Two strictly correlated electrons in a dot of 9 squares

In the continuous plane, the density ρ is constant on unit squares, listed with their lowest corners: A (1,0) 0.5, B (0,1) 0.1, C (1,1) 0.2, D (2,1) 0.2, E (0,2) 0.1, F (1,2) 0.2, G (2,2) 0.45, H (1,3) 0.1, J (2,3) 0.15. Pairs at distance d repel with w = 1/d. V is the least mean repulsion of any plan, a joint distribution of the 2 positions with density ρ.

Bounds on V are rounded outwards (lower ones down, upper ones up). Gaps come from the printed numbers.

With ∫rρ = (3.6, 3.75) and ∫r²ρ ≈ 16.63, the mean d² of a pair is at most about 2(16.63 − 27.02/2) = 6.24, which would need a fixed centre of mass. As w is falling and convex in d², V ≥ 0.400.

A plan on cell centres becomes a continuous one, with the same distances, when all particles slide together across their cells. This one gives V ≤ 0.471:
probability | cells | d² | repulsion, rounded
0.2 | AF | 4 | 0.500
0.3 | AG | 5 | 0.447
0.1 | BG | 5 | 0.447
0.05 | CG | 2 | 0.707
0.15 | CJ | 5 | 0.447
0.1 | DE | 5 | 0.447
0.1 | DH | 5 | 0.447

For a lower bound, take any plan and round each coordinate up or down at random, independently and without bias, to a mesh of spacing h. That adds a variance of h²/6 on average, so if w″ ≤ κ the repulsion rises by at most κh²/6 for each pair and axis, or κh²/3 in all. Lowering 1/d to (3c² − d²)/(2c³) for d < c makes κ = 2/c³. Whatever the plan, each cell's weight goes equally to its corners, giving node occupations m. So for any potential u on the nodes, the rounded plan costs at least the mesh bound, Σmu + min(repulsion − Σu), minimized over all their configurations. For h = 1 and c = 2.4, with an optimal u rounded:
y = 0, x = 1, 2: m = 0.125, 0.125; u = 0.094, 0.111
y = 1, x = 0, 1, 2, 3: m = 0.025, 0.2, 0.225, 0.05; u = 0.075, 0.203, 0.239, 0.131
y = 2, x = 0, 1, 2, 3: m = 0.05, 0.15, 0.2625, 0.1625; u = 0.092, 0.239, 0.275, 0.167
y = 3, x = 0, 1, 2, 3: m = 0.025, 0.1, 0.225, 0.15; u = 0.04, 0.131, 0.148, 0.076
y = 4, x = 1, 2, 3: m = 0.025, 0.0625, 0.0375; u = 0.003, 0.02, 0
Rounded down, Σmu is 0.3283 and the minimum is 0.0741, with particles at (1, 1) and (3, 2).

Finer meshes, with upper bounds from sliding plans across cells of side h (the best of which stands for V in gap/V), give
h | nodes | c | mesh bound | κh²/3, rounded up | V ≥ | V ≤ | gap/V | time
1 | 17 | 2.4 | 0.402 | 0.049 | 0.353 | 0.471 | 27% | 0.02 s
1/2 | 51 | 2.2 | 0.423 | 0.016 | 0.407 | 0.447 | 9.1% | 0.02 s
1/3 | 103 | 2.2 | 0.4271 | 0.0070 | 0.4201 | 0.4412 | 4.8% | 0.04 s
1/4 | 173 | 2.2 | 0.4284 | 0.0040 | 0.4244 | 0.4392 | 3.4% | 0.07 s
1/6 | 367 | 2.1 | 0.4320 | 0.0020 | 0.4300 | 0.4379 | 1.8% | 0.3 s
1/8 | 633 | 2 | 0.4344 | 0.0014 | 0.4330 | 0.4374 | 1.0% | 0.8 s

Averages over the finest plan (uncertified):
one electron in | its partner's position | distance
A, around (1.5, 0.5) | (2.1, 2.7) | 2.3
B, around (0.5, 1.5) | (2.7, 2.2) | 2.3
C, around (1.5, 1.5) | (2.6, 3.3) | 2.3
D, around (2.5, 1.5) | (0.8, 2.7) | 2.2
E, around (0.5, 2.5) | (2.5, 1.7) | 2.2
F, around (1.5, 2.5) | (2.1, 0.6) | 2.2
G, around (2.5, 2.5) | (1.1, 0.9) | 2.3
H, around (1.5, 3.5) | (2.0, 1.2) | 2.4
J, around (2.5, 3.5) | (1.6, 1.3) | 2.4